Three lower bounds compared for a Morse-like well

A particle on the line has H = −d²/dx² + V with V = (1/20)e^(−4x) − 2e^(−x) (ħ²/2m = 1). E₀ is its lowest energy. Bound E₀ by a solvable potential, by a factorization and by Temple's inequality.

Bounds are rounded outwards (lower ones down, upper ones up), and energy variances are rounded up. Gaps, percentages and ratios of misses come from the rounded numbers as printed.

Put y = e^(−x) > 0, so that y′ = −y and V = y⁴/20 − 2y.

The Morse potential V₀ = 81y²/100 − 81y/25 has levels eₙ = −(13/10 − n)² for n < 13/10, and a continuum from 0. Since
  V − V₀ + 1/25 = y⁴/20 − 81y²/100 + 31y/25 + 1/25 = (y − 7/3)²(y²/20 + 7y/30 + 1/150) + y/1350 + 1/270 ≥ 0
min–max gives E₀ ≥ −169/100 − 1/25 = −173/100.

For real W(x), integrating ‖ψ′ + Wψ‖² by parts gives H = A†A + U, with A = d/dx + W and U = V + W′ − W². As A†A ≥ 0, E₀ ≥ inf U, and a number lies under U if the difference can be written with no negative term. With W = ky² + by + a, U = (1/20 − k²)y⁴ − 2bky³ − (2ak + b² + 2k)y² − (2ab + b + 2)y − a², and inf U is largest near a = 1.06, b = −0.513 and k = −0.163. For W = −4y²/25 − 13y/25 + 107/100,
  W′ = 8y²/25 + 13y/25 and W² = 16y⁴/625 + 104y³/625 − 9y²/125 − 1391y/1250 + 11449/10000
  U = 61y⁴/2500 − 104y³/625 + 49y²/125 − 459y/1250 − 11449/10000
  U + 19/15 = (61/2500)(y² − 208y/61 + 13/6)² + (1/650)(y − 13/6)² + 49y²/47580 ≥ 0
so E₀ ≥ −19/15 > −1.267.

Let E₁ be the bottom of the rest of the spectrum. The Morse potential V₀ = y² − 19y/5 has levels eₙ = −(7/5 − n)² for n < 7/5, and a continuum from 0. Since
  V − V₀ = y⁴/20 − y² + 9y/5 = y(y − 3)²(y/20 + 23/240) + (49/240)y(y − 15/7)² ≥ 0
min–max gives E₁ ≥ −4/25 > −1/5. If E₁ ≥ ρ, then (H − E₀)(H − ρ) ≥ 0, so a state of mean energy η < ρ and variance σ² gives Temple's bounds η − σ²/(ρ − η) ≤ E₀ ≤ η.

For ψ = (1 + y/2)φ with φ = y^(3/2) e^(−3y/2), (H + 1)ψ = (y⁵/40 + y⁴/20 − 9y³/8 + 5y²/4 + 11y/8 − 5/4)φ. Averaging over the normalized φ², ⟨yⁿ⁺¹⟩/⟨yⁿ⟩ = (n + 3)/3, so ⟨y⟩ = 1, ⟨y²⟩ = 4/3, ⟨y³⟩ = 20/9, ⟨y⁴⟩ = 40/9, ⟨y⁵⟩ = 280/27, ⟨y⁶⟩ = 2240/81, ⟨y⁷⟩ = 2240/27, ⟨y⁸⟩ = 22400/81, ⟨y⁹⟩ = 246400/243 and ⟨y¹⁰⟩ = 985600/243. Then
  ‖ψ‖² = ⟨y²/4 + y + 1⟩ = 1/3 + 1 + 1 = 7/3
  (ψ, (H + 1)ψ) = ⟨y⁶/80 + y⁵/20 − 41y⁴/80 − y³/2 + 31y²/16 + 3y/4 − 5/4⟩ = 28/81 + 14/27 − 41/18 − 10/9 + 31/12 + 3/4 − 5/4 = −143/324
  ‖(H + 1)ψ‖² = ⟨y¹⁰/1600 + y⁹/400 − 43y⁸/800 − y⁷/20 + 467y⁶/320 − 219y⁵/80 − 53y⁴/32 + 25y³/4 − 79y²/64 − 55y/16 + 25/16⟩ = 616/243 + 616/243 − 1204/81 − 112/27 + 3269/81 − 511/18 − 265/36 + 125/9 − 79/48 − 55/16 + 25/16 = 4019/3888
so η = −1 + (−143/324)/(7/3) = −899/756 and σ² = (4019/3888)/(7/3) − (143/756)² < 0.408. Thus E₀ ≥ −899/756 − 0.408/(−1/5 + 899/756) > −1.602.

So −1.267 ≤ E₀ ≤ −1.189, a gap of 6.3% of the binding energy. Numerically (uncertified) E₀ ≈ −1.2426. On the same scale the lower bounds −1.730, −1.267 and −1.602 miss it by 39%, 2.0% and 29%, and the upper by 4.3%. Here the factorization comes 0.3594/0.0244 ≈ 15 times closer than Temple's inequality.